Two-electron density-matrix bounds for FOO with O2–F at 2.7 Å, (7e, 6o)

The model geometry is Cs, with these bond lengths in Å: O1–O2 1.18; O2–F 1.59. Angle: F–O2–O1 111°. From there O2–F is set to 2.7 Å, the pieces moving rigidly. H is the Coulomb Hamiltonian of 7 electrons in the 6 natural orbitals of a ²A″ CASSCF/cc-pVDZ solution, with 9 inner orbitals (8 a′, 1 a″) kept full. This finite model is defined by its integrals in double precision, and its lower bounds say nothing about the continuum.

Orbitals (Cs labels; main atomic weights):
1 (a″): π(O1–O2); O2 2p 50%, O1 2p 50%
2 (a′): σ(O1–O2); O 2p 98%
3 (a′): σ(O2–F); F 2p 51%, O1 2p 26%
4 (a″): π*(O1–O2); O1 2p 50%, O2 2p 50%
5 (a′): σ*(O2–F); F 2p 49%, O2 2p 26%
6 (a′): σ*(O1–O2); O 2p 73%, O 2s 21%

The determinant Φ with occupations |222100⟩ and unpaired spins up lies at −248.7053 hartree. E is H's lowest doublet eigenvalue, in millihartree (mEh) from there, and −E will be called the correlation energy. How closely does each positivity condition bound E, and what does it forbid?

Energy bounds are rounded outwards (lower ones down, upper ones up). The gaps and percentages that follow come from the printed numbers, and are rounded down where marked ≥.

⟨H⟩ is linear in the one- and two-electron density matrices (the moments), so its minimum under conditions that every state obeys is a lower bound, here certified in interval arithmetic. The minimizing moments are called the optimum. With annihilators a, occupations n = a†a and their total N, ⟨B†B⟩ ≥ 0 for any linear combination B of monomials aa (D), a†a† (Q) or a†a (G). For aaa (T1) or a†aa (T2), the three-electron terms cancel in ⟨B†B + BB†⟩ ≥ 0. With S_z = S = 1/2, the sum rules are ⟨X(N↑ − 4)⟩ = ⟨X(N↓ − 3)⟩ = ⟨XS₊⟩ = 0 for X = 1 or a†a. They fix 6 ↑↑, 12 ↑↓ and 3 ↓↓ electron pairs, and 1, 6 and 3 hole pairs. The 500 distinct moments fill blocks of these sizes.
operators | A′ | A″
D, Q, ΔS_z = 0 | 20 | 16
D, Q, ΔS_z = ±1 | 7 | 8
G, ΔS_z = 0 | 40 | 32
G, ΔS_z = ±1 | 20 | 16
T1, ΔS_z = ±1/2 | 44 | 46
T1, ΔS_z = ±3/2 | 8 | 12
T2, ΔS_z = ±1/2 | 156 | 150
T2, ΔS_z = ±3/2 | 44 | 46

H couples Φ by V = 299 mEh to a function with occupations |220120⟩ that lies Δ = 69 above it, so those two alone reach about Δ/2 − √(V² + Δ²/4) = −266. Full CI (102 ²A″ functions) gives a state Ψ with the leading weights |222100⟩ 0.413, |220120⟩ 0.329, |221110⟩ 0.233, |112201⟩ 0.0071, |110221⟩ 0.0057, |111211⟩ 0.0040 and occupations 1.983, 1.967, 1.086, 1.017, 0.915, 0.033. With such a weight, Φ may lie well above the Hartree–Fock determinant, which would make relative gaps look smaller. Another doublet lies only about 5.5 mEh higher, so an optimum may resemble a mixture of states more than Ψ. Ψ proves E ≤ −332.242 and is numerically exact, so a lower bound's gap to that is its own slack. Among cheaper upper bounds, CISD (43 functions) gives −301, CISDT (84 functions) gives −315.6 and CISDTQ (101 functions) gives −332.240, with excitations counted by orbital occupations.

In the ladder, Pauli caps each spin orbital at one electron. An eigenvalue is the least value of a condition's mean square over B with coefficients of norm 1, and the last column has those below −10⁻⁵ of the next two conditions, at each optimum.
conditions | E ≥ | gap | gap over −E | seconds | eigenvalues
D | −3121 | 2788.758 | 839% | 0.07 | Q −2.5, G −8.9
D+Pauli | −2677 | 2344.758 | 706% | 0.07 | Q −1.0, G −4.3
DQ | −667 | 334.758 | 101% | 0.09 | G −0.63, T1 −0.27
DG | −369.0 | 36.758 | 11% | 0.1 | Q −0.087, T1 −0.081
DQG | −339.48 | 7.238 | 2.2% | 0.2 | T1 −0.012, T2 −0.014
DQG+T1 | −335.41 | 3.168 | 0.95% | 0.3 | T2 −0.0080
DQG+T2 | −332.729 | 0.487 | 0.15% | 1.8 | T1 −0.00010
DQG+T1+T2 | −332.723 | 0.481 | 0.14% | 1.9 | –

D alone lets orbital 2 [σ(O1–O2)] hold 3.47 electrons, and Pauli closes 16% of the D gap.

The D+Pauli optimum violates Q, for example on orbitals 1 [π(O1–O2)] and 2 [σ(O1–O2)]. For B = a†₁↑a†₂↑, B†B = (1−n₁↑)(1−n₂↑) = 1 − n₁↑ − n₂↑ + n₁↑n₂↑ has the mean 0.001 in Ψ, but −0.988 in that optimum. In all, Q closes 86% of the D+Pauli gap. Imposing this inequality alone gives E ≥ −2581, or 4.8% of the gain from Q. All of Q on these 2 orbitals gives E ≥ −2380, or 15% of that gain.

The DQ optimum violates G, for example on orbitals 4 [π*(O1–O2)] and 6 [σ*(O1–O2)]. For B = a†₄↓a₆↓, B†B = (1−n₄↓)n₆↓ = n₆↓ − n₄↓n₆↓ has the mean 0.007 in Ψ, but −0.095 in that optimum. In all, G closes 98% of the DQ gap. Imposing this inequality alone gives E ≥ −656, or 3.4% of the gain from G. All of G on these 2 orbitals gives E ≥ −654, or 4.0% of that gain.

The DG optimum violates Q, for example on orbitals 1 [π(O1–O2)] and 4 [π*(O1–O2)]. Take B₁ = a†₄↑a†₄↓ and B₂ = a†₁↑a†₁↓.
rounded mean of | Ψ | DG
B₁†B₁ = (1−n₄↑)(1−n₄↓) = 1 − n₄↑ − n₄↓ + n₄↑n₄↓ | 0.000 | 0.211
B₂†B₂ = (1−n₁↑)(1−n₁↓) = 1 − n₁↑ − n₁↓ + n₁↑n₁↓ | 0.000 | 0.023
B₁†B₂ = a₄↓a₄↑a†₁↑a†₁↓ = a†₁↑a†₁↓a₄↓a₄↑ | 0.000 | −0.150
In the last column the cross term's size exceeds the Cauchy–Schwarz limit √(0.211×0.023) = 0.070. For B = B₁ + 2B₂, ⟨B†B⟩ = 0.211 + 4×0.023 − 4×0.150 = −0.297, against 0.000 in Ψ. In all, Q closes 80% of the DG gap. Imposing this 2×2 block alone gives E ≥ −359.5, or 32% of the gain from Q. All of Q on these 2 orbitals gives E ≥ −353.7, or 52% of that gain.

The DQG optimum violates T1, for example on orbitals 1 [π(O1–O2)], 4 [π*(O1–O2)] and 6 [σ*(O1–O2)]. For B = a₆↓a₄↓a₁↑ (braces are anticommutators), {B†, B} = n₁↑n₄↓n₆↓ + (1−n₁↑)(1−n₄↓)(1−n₆↓) = 1 − n₁↑ − n₄↓ − n₆↓ + n₁↑n₄↓ + n₁↑n₆↓ + n₄↓n₆↓ has the mean 0.007 in Ψ, but −0.004 in that optimum. In all, T1 closes 56% of the DQG gap. Imposing this inequality alone gives E ≥ −339.37, or 2.7% of the gain from T1. All of T1 on these 3 orbitals gives E ≥ −339.03, or 11% of that gain.

The DQG optimum violates T2, for example on orbitals 1 [π(O1–O2)], 2 [σ(O1–O2)], 4 [π*(O1–O2)] and 6 [σ*(O1–O2)]. Take B₁ = a†₄↓a₆↑a₁↑ and B₂ = a†₁↓a₂↑a₁↑.
rounded mean of | Ψ | DQG
{B₁†, B₁} = n₁↑(1−n₄↓)n₆↑ + (1−n₁↑)n₄↓(1−n₆↑) = n₄↓ − n₁↑n₄↓ + n₁↑n₆↑ − n₄↓n₆↑ | 0.008 | 0.023
{B₂†, B₂} = n₁↑(1−n₁↓)n₂↑ + (1−n₁↑)n₁↓(1−n₂↑) | 0.007 | −0.001
{B₁†, B₂} = [n₁↑ + (1−n₁↑)]a†₁↓a†₆↑a₄↓a₂↑ = a†₁↓a†₆↑a₄↓a₂↑ | 0.006 | 0.011
The last column's −0.001 for B₂ is already impossible, and the cross term makes it worse. For B = B₁ − 2B₂, ⟨B†B + BB†⟩ = 0.023 − 4×0.001 − 4×0.011 = −0.025, against 0.012 in Ψ. In all, T2 closes 93% of the DQG gap. Imposing this 2×2 block alone gives E ≥ −339.20, or 4.1% of the gain from T2. All of T2 on these 4 orbitals gives E ≥ −334.71, or 71% of that gain.

The DQG+T1 optimum violates T2, for example on orbitals 1 [π(O1–O2)], 2 [σ(O1–O2)], 4 [π*(O1–O2)] and 6 [σ*(O1–O2)]. Take B₁ = a†₁↑a₄↓a₂↓ and B₂ = a†₁↑a₆↓a₁↓.
rounded mean of | Ψ | DQG+T1
{B₁†, B₁} = (1−n₁↑)n₂↓n₄↓ + n₁↑(1−n₂↓)(1−n₄↓) = n₁↑ − n₁↑n₂↓ − n₁↑n₄↓ + n₂↓n₄↓ | 0.008 | 0.026
{B₂†, B₂} = (1−n₁↑)n₁↓n₆↓ + n₁↑(1−n₁↓)(1−n₆↓) | 0.010 | 0.001
{B₁†, B₂} = [(1−n₁↑) + n₁↑]a†₂↓a†₄↓a₆↓a₁↓ = a†₂↓a†₄↓a₆↓a₁↓ | 0.007 | 0.013
In the last column the cross term's size exceeds the Cauchy–Schwarz limit √(0.026×0.001) = 0.005. For B = B₁ − 2B₂, ⟨B†B + BB†⟩ = 0.026 + 4×0.001 − 4×0.013 = −0.022, against 0.020 in Ψ. In all, T2 closes 85% of the DQG+T1 gap. Imposing this 2×2 block alone gives E ≥ −335.02, or 15% of the gain from T2. All of T2 on these 4 orbitals gives E ≥ −333.676, or 65% of that gain.

The optima's moments, here and above, are uncertified. In this selection, n with no arrow counts both spins, and S is an orbital's spin.
rounded mean of | Ψ | DQG+T1+T2 | DQG+T1 | DQG | DQ
n₁ | 1.983 | 1.979 | 1.959 | 1.948 | 1.741
n₂ | 1.967 | 1.966 | 1.964 | 1.961 | 1.786
n₃ | 1.086 | 1.097 | 1.177 | 1.212 | 1.440
n₄ | 1.017 | 0.995 | 0.828 | 0.752 | 0.439
n₅ | 0.915 | 0.929 | 1.035 | 1.087 | 1.360
n₆ | 0.033 | 0.035 | 0.037 | 0.039 | 0.233
a†₅↑a†₅↓a₃↓a₃↑ | −0.378 | −0.367 | −0.277 | −0.229 | −0.105
a†₆↑a†₆↓a₂↓a₂↑ | −0.088 | −0.090 | −0.095 | −0.092 | −0.294
a†₆↑a†₆↓a₁↓a₁↑ | −0.018 | −0.018 | −0.022 | −0.034 | −0.017
S₃·S₄ | −0.117 | −0.115 | −0.109 | −0.116 | −0.043
S₃·S₅ | 0.060 | 0.059 | 0.054 | 0.055 | 0.087

So −332.723 ≤ E ≤ −332.242. CISD provably holds at least 301/339.48 ≥ 88.6% of the correlation energy by DQG, and 301/332.723 ≥ 90.4% by DQG+T1+T2.